Cutting planes from counting electrons and coupling spins: 8 electrons in 9 orbitals of the triplet [AlH2][SiH] with its Al–Si bond stretched to 3.20 Å

The triplet AlH₃Si (SMILES [AlH2][SiH]), with its Al–Si bond stretched from 2.36 to 3.20 Å. Its heavy atoms lie in the xy plane. Bond lengths in Å: Al–H3, Al–H4 1.58. We keep 8 electrons in 9 localized ROHF/6-31G orbitals of the triplet, and freeze the other 22. Filled in the mean field: 1 = σ(Al–H3), 2 = σ(Al–H4), 3 = σ(Al–Si). Half filled: 4 = sp(Al) − sp(Si), 5 = pz(Si). Empty: 6 = σ*(Al–Si), 7 = p(Al), 8 = σ*(Al–H3), 9 = σ*(Al–H4).

H = Σ h_pq E_pq + ½ Σ (pq|rs)(E_pq E_rs − δ_qr E_ps), where E_pq = a_p†a_q + b_p†b_q, and a and b annihilate up and down electrons. Our bounds are for this finite model, defined by these rounded integrals, with h_pq = h_qp, (pq|rs) = (qp|rs) = (rs|pq) and all others zero. Repulsion integrals under 15 were replaced by their mean field. All energies are in millihartree.
h11 = −2141, h22 = −2141, h33 = −2101, h44 = −1750, h55 = −1648, h66 = −1805, h77 = −1767, h88 = −1595, h99 = −1595, h12 = −71, h13 = −23, h14 = 20, h15 = 2, h16 = −12, h18 = 7, h19 = −75, h23 = −23, h24 = 20, h25 = −2, h26 = −12, h28 = −75, h29 = 7, h34 = −48, h36 = 22, h38 = −49, h39 = −49, h46 = −168, h47 = 6, h48 = −49, h49 = −49, h58 = 32, h59 = −32, h67 = −4, h68 = −47, h69 = −47, h78 = −9, h79 = −9, h89 = −28
(11|11) = 525, (11|22) = 245, (11|33) = 173, (11|44) = 152, (11|55) = 129, (11|66) = 209, (11|77) = 279, (11|88) = 453, (11|99) = 264, (22|22) = 525, (22|33) = 173, (22|44) = 152, (22|55) = 129, (22|66) = 209, (22|77) = 279, (22|88) = 264, (22|99) = 453, (33|33) = 368, (33|44) = 299, (33|55) = 314, (33|66) = 310, (33|77) = 204, (33|88) = 189, (33|99) = 189, (44|44) = 325, (44|55) = 294, (44|66) = 266, (44|77) = 173, (44|88) = 163, (44|99) = 163, (55|55) = 351, (55|66) = 260, (55|77) = 149, (55|88) = 141, (55|99) = 141, (66|66) = 300, (66|77) = 230, (66|88) = 219, (66|99) = 219, (77|77) = 313, (77|88) = 278, (77|99) = 278, (88|88) = 427, (88|99) = 272, (99|99) = 427
(17|17) = 23, (18|18) = 112, (19|19) = 17, (27|27) = 23, (28|28) = 17, (29|29) = 112, (34|34) = 58, (35|35) = 53, (36|36) = 59, (45|45) = 25, (46|46) = 50, (67|67) = 17, (78|78) = 21, (79|79) = 21, (89|89) = 21
(11|14) = −26, (11|16) = −23, (11|18) = −99, (11|28) = 37, (11|29) = 28, (11|34) = 35, (11|36) = 34, (11|38) = 25, (11|46) = 52, (11|48) = 32, (11|58) = −16, (11|68) = 34, (11|69) = −20, (11|89) = 31, (22|18) = 28, (22|19) = 37, (22|24) = −26, (22|26) = −23, (22|29) = −99, (22|34) = 35, (22|36) = 34, (22|39) = 25, (22|46) = 52, (22|49) = 32, (22|59) = 16, (22|68) = −20, (22|69) = 34, (22|89) = 31, (33|16) = 17, (33|18) = 18, (33|26) = 17, (33|29) = 18, (33|36) = −61, (33|89) = −18, (44|34) = −50, (44|36) = −25, (44|46) = −39, (55|34) = −43, (55|36) = −58, (55|46) = −40, (55|58) = 18, (55|59) = −18, (66|16) = 16, (66|18) = 20, (66|26) = 16, (66|29) = 20, (66|36) = −24, (77|18) = 28, (77|29) = 28, (77|34) = 37, (77|36) = 33, (77|46) = 51, (88|14) = −20, (88|16) = −16, (88|18) = −88, (88|28) = 26, (88|29) = 26, (88|34) = 36, (88|36) = 32, (88|38) = 16, (88|46) = 51, (88|48) = 23, (88|58) = −15, (88|68) = 23, (88|89) = 24, (99|18) = 26, (99|19) = 26, (99|24) = −20, (99|26) = −16, (99|29) = −88, (99|34) = 36, (99|36) = 32, (99|39) = 16, (99|46) = 51, (99|49) = 23, (99|59) = 15, (99|69) = 23, (99|89) = 24
(14|18) = 19, (16|18) = 22, (17|78) = 19, (24|29) = 19, (26|29) = 22, (27|79) = 19, (34|46) = 31, (35|45) = −22, (36|46) = 23

How far can a lower bound on the energy E of the lowest triplet be raised by linear inequalities that can be derived by hand, with no new matrix conditions? The variational 2-RDM (two-electron reduced density matrix) lower bound, or bootstrap, is a semidefinite program. Its unknowns are the one- and two-body moments (expectation values), and it minimizes ⟨H⟩ under conditions that the true state meets. The moments that it finds, the minimizer, need not be those of any state. They can be taken real, and averaged over spin rotations. For an open shell, averaging over rotations makes the program smaller but the bound weaker. We start with the sum rules ⟨N⟩ = 8, ⟨E_pq N⟩ = 8⟨E_pq⟩ and ⟨S²⟩ = 2, and with ⟨O†O⟩ ≥ 0 for every O that removes two electrons (the P condition), adds two (Q) or moves one (G). At each step we try several further conditions, and keep the cheapest that gains at least half as much as the best.

For orbital 1, say, n1 = E11, m1 = 2 − n1, q1 = n1 − 1, S1 is its spin, and z1, s1 and d1 project on zero, single and double occupation. A configuration lists the number of electrons in each orbital. The upper bound comes from a trial state, here the lowest triplet eigenvector, at −9914.005. Its main configurations, with their weights rounded down, are 222110000 94.1%, 221111000 1.3%, 022110020 0.96%, 202110002 0.96%, 220112000 0.84%, 221012000 0.28%. Numbers are computed in floating point unless they are called proved. Proved bounds are rounded outwards. Unproved energies and gains can be off by 1 in their last digit, as we round them so that they add up. Working uses the printed numbers, an expectation value given without working uses the unrounded moments, and a 0 may be a small number rounded.

Step 1. P, Q and G give −9924.609, which leaves a gap of 10.604. We show a few of the moments, rounded, in units of 10⁻⁴. We mostly pick ones that differ a lot from the trial state's, or that a test below depends on.
moment | meaning | trial state | minimizer
q5 | excess electrons in pz(Si) | 2 | −991
s5 | pz(Si) singly occupied | 9998 | 8876
z2 | σ(Al–H4) empty | 135 | 192
z3 | σ(Al–Si) empty | 88 | 254
S2·S5 | spin correlation of σ(Al–H4) and pz(Si) | 3 | 97
S5·S6 | spin correlation of pz(Si) and σ*(Al–Si) | 28 | 160
E63 | an electron from σ(Al–Si) to σ*(Al–Si) | 107 | −52
Against the trial state, the minimizer changes the terms of H that move no electrons by +26.87. Among the others, it saves most on moving an electron from σ(Al–Si) to σ*(Al–Si) (−4.85), then a pair from σ(Al–Si) to σ*(Al–Si) (−3.57), then a pair from σ(Al–Si) to pz(Si) (−3.35).

To find the numbered tests, we scan thousands of simple inequalities at the minimizer, and pick a few that it breaks, favouring short ones with a large estimated gain.

(1) The spin of pz(Si) can couple to σ(Al–H4) only while that holds one electron, and S2·S5 is −¾ in a singlet and ¼ in a triplet. So S2·S5 ≤ ¼ s2.
⟨¼ s2 − S2·S5⟩ = ¼(61) − 97 ≈ −82, which is impossible. The trial state gives 1.8.

(2) While pz(Si) holds one electron, the other orbitals have spin ½ or 3/2, to make 1 in all. Then S5·S = ½(S² + S5² − (S − S5)²) is 1 or −½. So S5·S ≤ s5.
⟨S5·S⟩ = ⟨¾ s5 + S1·S5 + S2·S5 + S3·S5 + S4·S5 + S5·S6 + S5·S7 + S5·S8 + S5·S9⟩ = ¾(8876) + 97 + 97 + 80 + 2214 + 160 + 66 + (−7) + (−7) = 9357
⟨s5 − S5·S⟩ = 8876 − 9357 = −481, which is impossible. The trial state gives 0.2.

(3) W = S3·S4 − S3·S5 vanishes unless σ(Al–Si) has an unpaired electron. If only orbital 4 has one too, W ≥ −¾, and if only 5 has, W ≥ −¼. If both have, W is 0 in the quartet and ±½√3 in the doublets. So, rounding down, W ≥ −⅞ s3.
⟨⅞ s3 + S3·S4 − S3·S5⟩ = ⅞(58) + (−137) − 80 ≈ −166, which is impossible. The trial state gives 45. Mixing in 166/211 ≈ 79% of the trial state would repair it, so alone it can close at most that much of the gap.

A condition's cost is its number of Lagrange multipliers: one for an equation or inequality, and r(r + 1)/2 for each spin block with r rows, which makes 10044 for P, Q and G. Its gain is the rise in the bound when we add it and solve again.
condition | cost | gain
(1) alone | 1 | 0.119
(2) alone | 1 | 0.550
(3) alone | 1 | 0.535
(2) for every choice of orbitals | 9 | 1.239
(1) for every choice of orbitals | 72 | 0.981
We keep (2) for every choice of orbitals, and the gap falls to 9.365.

Step 2.
moment | meaning | trial state | minimizer
q5 | excess electrons in pz(Si) | 2 | −417
s5 | pz(Si) singly occupied | 9998 | 9494
z3 | σ(Al–Si) empty | 88 | 246
S3·S5 | spin correlation of σ(Al–Si) and pz(Si) | 25 | 93
E63 | an electron from σ(Al–Si) to σ*(Al–Si) | 107 | 9

(4) The spin of pz(Si) can couple to σ(Al–Si) only while that holds one electron. So S3·S5 ≤ ¼ s3.
⟨¼ s3 − S3·S5⟩ = ¼(55) − 93 ≈ −79, which is impossible. The trial state gives 17.5. So alone it can close at most 79/96.5 ≈ 82% of the gap.

(5) An odd number of electrons in orbital 4 leaves a net spin. With Y = q4 and T = 2 S3 + S4, Y + 2Tz is odd, so its square is at least 1, and averaging over rotations gives 3Y² + 4T² ≥ 3.
⟨Y²⟩ = ⟨1 − s4⟩ = 10000 − 9735 = 265
⟨T²⟩ = ⟨3 s3 + ¾ s4 + 4 S3·S4⟩ = 3(55) + ¾(9735) + 4(−108) ≈ 7034
⟨3Y² + 4T² − 3⟩ = 3(265) + 4(7034) − 30000 = −1069, which is impossible. The trial state gives 792. So alone it can close at most 1069/1861 ≈ 57% of the gap.

condition | cost | gain
(4) alone | 1 | 0.323
(5) alone | 1 | 0.176
(3) alone | 1 | 0.465
(4) for every choice of orbitals | 72 | 0.508
(5) for every choice of orbitals | 72 | 0.179
(1) for every choice of orbitals | 72 | 0.508
We keep (3) alone, and the gap falls to 8.900.

Step 3.
moment | meaning | trial state | minimizer
q5 | excess electrons in pz(Si) | 2 | −467
s5 | pz(Si) singly occupied | 9998 | 9422
m3n6 | holes in σ(Al–Si) times electrons in σ*(Al–Si) | 547 | 980
S5·S6 | spin correlation of pz(Si) and σ*(Al–Si) | 28 | 141
E63 | an electron from σ(Al–Si) to σ*(Al–Si) | 107 | −126

(6) The spin of pz(Si) can couple to σ*(Al–Si) only while that holds one electron. So S5·S6 ≤ ¼ s6.
⟨¼ s6 − S5·S6⟩ = ¼(231) − 141 ≈ −83, which is impossible. The trial state gives 22.9. So alone it can close at most 83/105.9 ≈ 78% of the gap.

(7) An odd number of electrons in σ(Al–Si), pz(Si) and σ*(Al–Si) leaves a net spin. With Y = m3 − q5 − n6 and T = S3 − S5 + S6, Y + 2Tz is odd, so 3Y² + 4T² ≥ 3.
⟨Y²⟩ = ⟨1 + m3 + n6 + 2 z3 − s5 + 2 d6 − 2 m3q5 − 2 m3n6 + 2 q5n6⟩ = 10000 + 569 + 749 + 2(220) − 9422 + 2(259) − 2(135) − 2(980) + 2(−23) = 578
⟨T²⟩ = ⟨¾ s3 + ¾ s5 + ¾ s6 − 2 S3·S5 + 2 S3·S6 − 2 S5·S6⟩ = ¾(128) + ¾(9422) + ¾(231) − 2(50) + 2(−16) − 2(141) ≈ 6922
⟨3Y² + 4T² − 3⟩ = 3(578) + 4(6922) − 30000 = −578, which is impossible. The trial state gives 1270. So alone it can close at most 578/1848 ≈ 31% of the gap.

condition | cost | gain
(6) alone | 1 | 0.129
(7) alone | 1 | 0.049
(6) for every choice of orbitals | 72 | 0.196
(4) for every choice of orbitals | 72 | 0.196
(1) for every choice of orbitals | 72 | 0.196
(7) for every choice of orbitals | 252 | 0.051
We keep (6) alone, and the gap falls to 8.771.

In one more step we solve with 5 conditions, but the one that we would keep narrows the gap by under 1%. We stop without it.

Erdahl's T1 condition is ⟨O†O + OO†⟩ ≥ 0 for any sum O of products of three annihilators. The three-body terms cancel. T2 is like T1, but for products of a creator followed by two annihilators. T2′ extends T2 by letting each of its two squares add its own single annihilators, on any of the same orbitals, to O.
These three additions cost 11, and close 17% of the gap. Leaving out each addition in turn would lose 1.200, 0.479 and 0.129. For comparison, P, Q and G would leave 3.257 with all of T1 at a cost of 32490, or 0.210 with all of T2′ at a cost of 332028. On top of all of T2′, our inequalities would still gain 0.006, so it doesn't imply them all.

For the member of the multiplet with Sz = S, which S₊ annihilates, instead of the average over rotations, P, Q and G alone would cost 29151 and leave an energy gap of 3.993.

For the conditions that we kept, the Lagrange multipliers write H as a constant plus terms with nonnegative expectation values (a sum-of-squares certificate, too long to print). Rounding them and the trial state, checking in exact arithmetic and rounding the result outwards proves −9922.777 ≤ E ≤ −9914.005.
Evaluating the certificate in the trial state shows where the remaining gap is, rounded so as to add up: 1.347 in P, 1.676 in Q, 5.379 in G, 0.079 in (2) for every choice of orbitals, 0.241 in (3) and 0.049 in (6).